Thermal magnetization of the spin-½ transverse-field Ising model on the NbO net with two types of bond at T = 4

The infinite NbO net has sites A, B and C in each cell (x,y,z). With a bare letter meaning cell 0, the bonds of type 1 are the translates of A–B, A–B(−1,−1,0), A–C and A–C(−1,0,−1); those of type 2 are the translates of B–C(0,1,0) and B–C(0,0,−1). Each site has Pauli matrices X, Y, Z, and H is the sum of −XᵢXⱼ over bonds of type 1, (1/2) XᵢXⱼ over bonds of type 2 and −4 Zᵢ over sites. Bound ⟨Z₁⟩, where spin 1 is on A, in any equilibrium state at temperature T = 4 that has all of H's symmetries.

Bounds are rounded outwards (lower ones down, upper ones up), unless marked "about". Gaps come from the printed numbers.

In equilibrium no local operator a can lower the free energy, which gives the energy–entropy balance ⟨a†[H,a]⟩/T ≥ ⟨a†a⟩ ln(⟨a†a⟩/⟨aa†⟩). The right side is convex, and so at least its tangent (1 + t)⟨a†a⟩ − c⟨aa†⟩ whenever c ≥ eᵗ.

Number the nearby sites 2 = B, 3 = B(−1,−1,0), 4 = C, 5 = C(−1,0,−1), 6 = A(1,1,0), 7 = C(0,1,0), 8 = C(0,0,−1). Then [H, X₁] = −8iY₁ and [H, Z₁] = 2iY₁X₂ + 2iY₁X₃ + 2iY₁X₄ + 2iY₁X₅, and so on. Symmetry, with complex conjugation, reduces the averages needed below to m₁ = ⟨Z₁⟩ and m₂ = ⟨X₁X₂⟩. Each inequality is scaled to whole numbers.

For a lower bound:
a = X₁ + iY₁ has ⟨a†a⟩ = 2 − 2m₁, ⟨aa†⟩ = 2 + 2m₁ and ⟨a†[H,a]⟩ = −16 + 16m₁ + 8m₂, and with t = −1/2, c = 5/8 gives −15 + 25m₁ + 8m₂ ≥ 0.
As no m exceeds 1 in size, m₁ ≥ 7/25, about 0.280.

For an upper bound:
a = X₁ − iY₁ has ⟨a†a⟩ = 2 + 2m₁, ⟨aa†⟩ = 2 − 2m₁ and ⟨a†[H,a]⟩ = 16 + 16m₁ + 8m₂, and with t = 2, c = 15/2 gives 13 − 17m₁ + 2m₂ ≥ 0.
As no m exceeds 1 in size, m₁ ≤ 15/17, about 0.882.

Imposing this for every a on k connected sites, at 12 equally spaced t up to ±2.2, with stationarity and positive density matrices on k + 1 sites, is a semidefinite program. Gaps are relative to the last interval's midpoint, 0.706.
k | shapes of k sites | unknown averages | m₁ ≥ | m₁ ≤ | gap | time
1 | 2 | 8 | 0.403 | 0.820 | 59% | 0.1 s
2 | 2 | 50 | 0.595 | 0.775 | 25% | 0.3 s
3 | 5 | 350 | 0.644 | 0.768 | 18% | 9 s

At k = 3, the range is [−1.000, 1.000] without the balance inequalities, [0.643, 0.981] with only the negative t, [0.436, 0.768] with only the positive t, and [0.626, 0.780] with four t up to ±1.8. Leaving out stationarity gives [0.605, 0.773]. At other temperatures, with the t spaced to suit, it is [0.236, 0.250] at T = 16, [0.427, 0.473] at T = 8, [0.797, 0.957] at T = 2 and [0.872, 0.980] at T = 1.